A ladder of bounds on the lowest ¹A₁, ³A₁ and ³B₂ levels of two electrons on charges 3/2, 1 and 1 (equilateral triangle, R = 1.25 bohr)

Two electrons move in the continuum around fixed point charges: X(1), X(2) and X(3) form an equilateral triangle of side R, where R = 1.25. In atomic units Ĥ = h₁ + h₂ + 1/r₁₂, with h = −∇²/2 − (3/2)/r_X(1) − 1/r_X(2) − 1/r_X(3). Energies omit the Coulomb energy among the centres, 1/1.25 + 2·(3/2)/1.25 = 3.2. The point group is C2v, with X(1) at (0, 0, 0.62), X(2) at (0, 0.63, −0.46) and X(3) at (0, −0.63, −0.46). In each of the sectors ¹A₁ (totally symmetric), ³A₁ and ³B₂ (transforming like y), the levels are E₀ ≤ E₁ ≤ …, with each multiplet counted once. Enclose E₀.

Bounds are rounded outwards (lower ones and ρ down, upper ones up). Percentage gaps come from the printed numbers.

The simplest bound unites the centres. With the hydrogen-like g_A = −∇²/2 − 3.5/r_A, h = (3/7)g_X(1) + (2/7)g_X(2) + (2/7)g_X(3), so dropping the repulsion and filling each g's shells gives at least −12.25 for singlets (1s²) and −7.65625 for triplets (1s 2s). The states of h below −0.29 are counted by the eigenvalues above 1 of its Birman–Schwinger kernel. Expanding that in 1518 Sturmians, with a bound on the rest, shows that eigenvalue number 31 is at most 0.939, so there are only 30: 13×a₁ + 7×b₂ + 7×b₁ + 3×a₂. Gaussian orbitals |i⟩ approximate those, and 4×a₁ + 2×b₂ + a₂ + 2×b₁ more allow for correlation. Bounds on their residuals prove h ≥ Σ eᵢ|i⟩⟨i| − 0.29(1 − P), where P projects on all 39. These are the main ones used below, with their radius about the centre of charge, their mean inverse distance from each kind of centre (which shows where they sit) and their e:

orbital | √⟨r²⟩ | ⟨1/r_X(1)⟩ | ⟨1/r_X(2)⟩ | e
1a₁ | 1.00 | 1.43 | 1.04 | −2.8841
2a₁ | 1.52 | 1.03 | 0.86 | −1.6466
1b₂ | 1.66 | 0.68 | 0.88 | −1.4871
3a₁ | 2.8 | 0.53 | 0.46 | −1.0182
4a₁ | 3.3 | 0.43 | 0.42 | −0.7241
2b₂ | 3.1 | 0.42 | 0.43 | −0.7189
5a₁ | 3.6 | 0.39 | 0.36 | −0.6781
3b₂ | 4.0 | 0.33 | 0.37 | −0.6514
4b₂ | 6.2 | 0.23 | 0.24 | −0.3987

¹A₁ has 17·18/2 (a₁⊗a₁) + 9·10/2 (b₂⊗b₂) + 9·10/2 (b₁⊗b₁) + 4·5/2 (a₂⊗a₂) = 253 configurations. ³A₁ has 17·16/2 (a₁⊗a₁) + 9·8/2 (b₂⊗b₂) + 9·8/2 (b₁⊗b₁) + 4·3/2 (a₂⊗a₂) = 214 configurations. ³B₂ has 17·9 (a₁⊗b₂) + 9·4 (b₁⊗a₂) = 189 configurations. Without repulsion a configuration has its bare energy, the sum of its e. A state with an electron outside P is only known to lie above −2.8841 − 0.29 = −3.1741, a ceiling on every bound from these orbitals. Bazley's projection restores part of the repulsion: by Cauchy–Schwarz, 1/r₁₂ is at least the operator that is (Q r₁₂ Q)⁻¹ on a set Q of configurations and 0 elsewhere, so that replacement lowers every level.

Alone in Q, a configuration is lifted by 1/⟨r₁₂⟩, which is less than its true ⟨1/r₁₂⟩, while the others stay at their bare energies. The lowest few are:

sector | configuration | bare | ⟨r₁₂⟩ | bare + 1/⟨r₁₂⟩ | ⟨1/r₁₂⟩
¹A₁ | (1a₁)² | −2.8841 − 2.8841 = −5.7682 | 1.282 | −4.99 | 1.02
¹A₁ | 1a₁ 2a₁ | −2.8841 − 1.6466 = −4.5307 | 1.437 | −3.83 | 0.951
¹A₁ | 1a₁ 3a₁ | −2.8841 − 1.0182 = −3.9023 | 2.682 | −3.53 | 0.515
¹A₁ | 1a₁ 4a₁ | −2.8841 − 0.7241 = −3.6082 | 3.245 | −3.30 | 0.411
³A₁ | 1a₁ 2a₁ | −2.8841 − 1.6466 = −4.5307 | 1.900 | −4.00 | 0.610
³A₁ | 1a₁ 3a₁ | −2.8841 − 1.0182 = −3.9023 | 2.741 | −3.54 | 0.423
³A₁ | 1a₁ 4a₁ | −2.8841 − 0.7241 = −3.6082 | 3.265 | −3.30 | 0.372
³A₁ | 1a₁ 5a₁ | −2.8841 − 0.6781 = −3.5622 | 3.444 | −3.27 | 0.349
³B₂ | 1a₁ 1b₂ | −2.8841 − 1.4871 = −4.3712 | 1.977 | −3.87 | 0.588
³B₂ | 1a₁ 2b₂ | −2.8841 − 0.7189 = −3.6030 | 2.983 | −3.27 | 0.401
³B₂ | 1a₁ 3b₂ | −2.8841 − 0.6514 = −3.5355 | 3.876 | −3.28 | 0.315
³B₂ | 1a₁ 4b₂ | −2.8841 − 0.3987 = −3.2828 | 5.844 | −3.11 | 0.222

With Q made of all configurations of the lowest orbitals (13 s in all), each sector's first two levels are bounded as follows:

orbitals | size of Q in ¹A₁ | E₀ ≥ | E₁ ≥ | size of Q in ³A₁ | E₀ ≥ | E₁ ≥ | size of Q in ³B₂ | E₀ ≥ | E₁ ≥
1 | 1 | −4.9880 | −4.5307 | 0 | −4.5307 | −3.9023 | 0 | −4.3712 | −3.6030
2 | 3 | −4.9732 | −3.9023 | 1 | −4.0044 | −3.9023 | 0 | −4.3712 | −3.6030
3 | 4 | −4.9650 | −3.9023 | 1 | −4.0044 | −3.9023 | 2 | −3.8654 | −3.6030
4 | 5 | −4.9615 | −3.9023 | 1 | −4.0044 | −3.9023 | 2 | −3.8654 | −3.6030
6 | 12 | −4.9435 | −3.8171 | 6 | −3.9919 | −3.5622 | 4 | −3.8572 | −3.6030
9 | 21 | −4.9419 | −3.8062 | 12 | −3.9874 | −3.5428 | 10 | −3.8549 | −3.5355
13 | 34 | −4.9387 | −3.8054 | 21 | −3.9866 | −3.5321 | 21 | −3.8473 | −3.2828
30 | 153 | −4.9307 | −3.7986 | 123 | −3.9815 | −3.5245 | 112 | −3.8424 | −3.2747
34 | 187 | −4.9270 | −3.7834 | 153 | −3.9763 | −3.5241 | 144 | −3.8385 | −3.2725
39 | 253 | −4.8807 | −3.7531 | 214 | −3.9576 | −3.5132 | 189 | −3.8212 | −3.2668

For a normalized ψ of K symmetrized correlated Gaussians, λ = ⟨Ĥ⟩ is an upper bound and r = (Ĥ − λ)ψ is the residual. If λ < ρ ≤ E₁, then (Ĥ − E₀)(Ĥ − ρ) ≥ 0, which gives Temple's E₀ ≥ λ − ‖r‖²/(ρ − λ). Even with half its kinetic energy, h is certified to stay above −4.1. So with T the electrons' kinetic energy and any s > 0, Ĥ + c ≥ (T + s)/2 for c = 8.2 + s/2. Dividing the product by Ĥ + c discounts the residual's short wavelengths, and gives the weighted bound E₀ ≥ λ − μ(ρ + c)/(ρ − λ) for a certified μ ≥ 2⟨r|(T + s)⁻¹|r⟩. Both norms are rounded up far enough to cover the rounding of λ.

¹A₁ has ρ = −3.754, s = 2 and c = 9.2:

K | λ | ‖r‖² | μ | Temple's bound | weighted bound | seconds
4 | −4.805 | 2.14 | 0.0751 | −6.85 | −5.195 | 0.09
8 | −4.829 | 1.26 | 0.0222 | −6.01 | −4.942 | 0.2
16 | −4.8381 | 0.666 | 0.00475 | −5.453 | −4.8620 | 0.4
32 | −4.83979 | 0.383 | 0.000787 | −5.193 | −4.84374 | 1.3
64 | −4.840079 | 0.137 | 8.22×10⁻⁵ | −4.967 | −4.840492 | 3.6
128 | −4.8401081 | 0.0570 | 9.25×10⁻⁶ | −4.8926 | −4.8401545 | 9.8
256 | −4.84011106 | 0.0227 | 1.03×10⁻⁶ | −4.8611 | −4.84011623 | 37

In the last row ρ − λ = 1.08611106, so the weighted bound subtracts 1.03×10⁻⁶·5.446/1.08611106 ≤ 0.00000517.

³A₁ has ρ = −3.514, s = 2 and c = 9.2:

K | λ | ‖r‖² | μ | Temple's bound | weighted bound | seconds
4 | −3.890 | 2.27 | 0.109 | −9.93 | −5.539 | 0.07
8 | −3.929 | 1.59 | 0.0385 | −7.77 | −4.457 | 0.2
16 | −3.944 | 0.857 | 0.00844 | −5.94 | −4.056 | 0.4
32 | −3.9477 | 0.358 | 0.00151 | −4.774 | −3.9675 | 0.9
64 | −3.94827 | 0.184 | 0.000177 | −4.372 | −3.95059 | 2.6
128 | −3.948335 | 0.0833 | 2.53×10⁻⁵ | −4.141 | −3.948667 | 9.0
256 | −3.9483437 | 0.0337 | 3.83×10⁻⁶ | −4.0260 | −3.9483939 | 35

In the last row ρ − λ = 0.4343437, so the weighted bound subtracts 3.83×10⁻⁶·5.686/0.4343437 ≤ 0.0000502.

³B₂ has ρ = −3.267, s = 2 and c = 9.2:

K | λ | ‖r‖² | μ | Temple's bound | weighted bound | seconds
4 | −3.769 | 1.66 | 0.0821 | −7.08 | −4.740 | 0.2
8 | −3.799 | 1.14 | 0.0264 | −5.95 | −4.094 | 0.4
16 | −3.8096 | 0.658 | 0.00653 | −5.03 | −3.8811 | 0.8
32 | −3.8123 | 0.286 | 0.00115 | −4.337 | −3.8249 | 1.8
64 | −3.81277 | 0.140 | 0.000149 | −4.070 | −3.81439 | 4.1
128 | −3.812828 | 0.0612 | 2.26×10⁻⁵ | −3.925 | −3.813074 | 11
256 | −3.8128354 | 0.0253 | 4.27×10⁻⁶ | −3.8592 | −3.8128819 | 40

In the last row ρ − λ = 0.5458354, so the weighted bound subtracts 4.27×10⁻⁶·5.933/0.5458354 ≤ 0.0000465.

Here are the lower bounds together. In brackets is each one's gap to the best upper bound, relative to the ionization energy (the ion's ground energy, from a separate trial function, less this level's upper bound: −2.883 + 4.840 = 1.957 for ¹A₁, −2.883 + 3.948 = 1.065 for ³A₁, −2.883 + 3.812 = 0.929 for ³B₂).

method | ¹A₁ | ³A₁ | ³B₂
united centres | −12.25 (379%) | −7.657 (348%) | −7.657 (414%)
bare | −5.7682 (47%) | −4.5307 (55%) | −4.3712 (60%)
Bazley, one configuration | −4.9880 (7.6%) | −4.0044 (5.3%) | −3.8655 (5.7%)
Bazley, 39 orbitals | −4.8807 (2.1%) | −3.9576 (0.87%) | −3.8212 (0.90%)
Temple | −4.8611 (1.1%) | −4.0260 (7.3%) | −3.8592 (5.0%)
weighted | −4.84011623 (0.00026%) | −3.9483939 (0.0047%) | −3.8128819 (0.0050%)
E₀ ∈ | [−4.84011623, −4.84011106] | [−3.9483939, −3.9483437] | [−3.8128819, −3.8128354]

³A₁ − ¹A₁ is in [0.89171716, 0.89177253], and the first row whose bound on ³A₁ proves that order is "bare". ³B₂ − ¹A₁ is in [1.02722916, 1.02728083], and the first row whose bound on ³B₂ proves that order is "bare". Adding 3.2 for the centres puts ¹A₁ below −1.640, at least 0.015 below separated centres with one 1s electron on a charge 3/2 and one 1s electron on a charge 1 (−9/8 − 1/2 = −1.625), which is not the only way to break up. Adding 3.2 for the centres puts ³A₁ above −0.749, at least 0.876 above separated centres with one 1s electron on a charge 3/2 and one 1s electron on a charge 1. The lowest triplet is ³A₁, as the same methods give ³B₂ ≥ −3.8128819, ³B₁ ≥ −3.6215 and ³A₂ ≥ −3.2328. The last trial functions have these means, which are not bounds (Σ runs over the electrons, and equivalent centres are averaged):

state | kinetic energy | r₁₂ | 1/r₁₂ | Σ1/r_X(1) | Σ1/r_X(2)
¹A₁ | 2.250 | 1.50 | 0.841 | 2.590 | 2.023
³A₁ | 2.581 | 2.10 | 0.552 | 2.318 | 1.802
³B₂ | 2.282 | 2.21 | 0.525 | 2.002 | 1.809